Relaxation rate of a birth–death process with division

A count n = 0, 1, 2, … rises by one at rate b(n) = 8 + 4n (inflow + division) and falls by one at rate d(n) = 4n + n(n − 1) + 0.02n(n − 1)(n − 2) (decay + pairwise competition + three-body loss). Bound the generator's gap Δ, with no cut-off on n.

Bounds are rounded outwards (lower ones down, upper ones up), and the constant B in Hardy's inequality is rounded up. Percentages come from the printed bounds.

For any observable f, the differences f(n+1) − f(n) decay under a tridiagonal matrix whose row n is −d(n), a(n) = b(n) + d(n+1), −b(n+1). Constants drop out, so its lowest level is Δ. A positive trial vector with successive ratios v(n) gives Chen's Barta-type bound Δ ≥ inf κ(n), κ = a(n) − d(n)/v(n−1) − b(n+1)v(n).
With v = 1, κ = 0.06n² + 1.94n, and runs 0, 2, 4.12, 6.36, 8.72, 11.2, …. Its least value is at n = 0, and gives no bound.

From π(n+1)/π(n) = b(n)/d(n+1), the equilibrium π runs 0.094, 0.189, 0.227, 0.200, 0.140, 0.082, 0.041, 0.018, 0.0067, 0.0023, …, with median 2. Hardy's inequality gives Δ ≥ 1/(4B), where B is the largest product of a tail's probability and the resistance Σ1/(πb) between it and the median. From the unrounded π, the largest on each side are 0.09439 × 1.766 for n ≤ 0 and 0.2903 × 0.5259 for n ≥ 4. So Δ ≥ 1/(4 × 0.167) ≥ 1.49.

To force κ ≥ x, take p(n) = b(n+1)v(n) from the pivots p(n) = a(n) − x − b(n)d(n)/p(n−1):
n | b | d | a | p at x = 4.8, rounded down | at 4.9, up
0 | 8 | 0 | 12 | 7.2 | 7.1
1 | 12 | 4 | 22 | 10.53 | 10.34
2 | 16 | 10 | 34.12 | 14.12 | 13.75
3 | 20 | 18.12 | 48.48 | 18.01 | 17.23
4 | 24 | 28.48 | 65.2 | 22.44 | 20.63
5 | 28 | 41.2 | 84.4 | 28.19 | 23.59
6 | 32 | 56.4 | 106.2 | 37.37 | 24.8
7 | 36 | 74.2 | 130.72 | – | 18.12
8 | 40 | 94.72 | 158.08 | – | −55.91
As p(6) ≥ b(7), continue with v = 1. Then κ(7 + j) − 4.8 ≥ 0.06j² + 2.78j + 11.72 ≥ 0, so Δ ≥ 4.8. The pivot −55.91 shows that a finite block has a level at or below 4.9, so Δ ≤ 4.9.

The same two tests, with x optimized:
pivots kept | tail v | Δ ≥ | Δ ≤ | width over the best upper bound | seconds
2 | 1 | 1.45 | 8.46 | 144% | 0.05
4 | 1 | 3.75 | 5.95 | 45% | 0.04
6 | 1 | 4.69 | 5.14 | 9.2% | 0.04
8 | 1 | 4.858 | 4.916 | 1.2% | 0.05
10 | 1 | 4.8745 | 4.8797 | 0.11% | 0.05
12 | 1 | 4.87570 | 4.87602 | 0.0066% | 0.05
14 | 1 | 4.87576 | 4.87578 | <0.001% | 0.04

So 4.87576 ≤ Δ ≤ 4.87578, a width of under 0.001% of the upper bound. Hardy reaches 31% of that bound. The test function n has ⟨b⟩/Var n ≈ 18.65/3.130, about 1.22 times that bound (uncertified).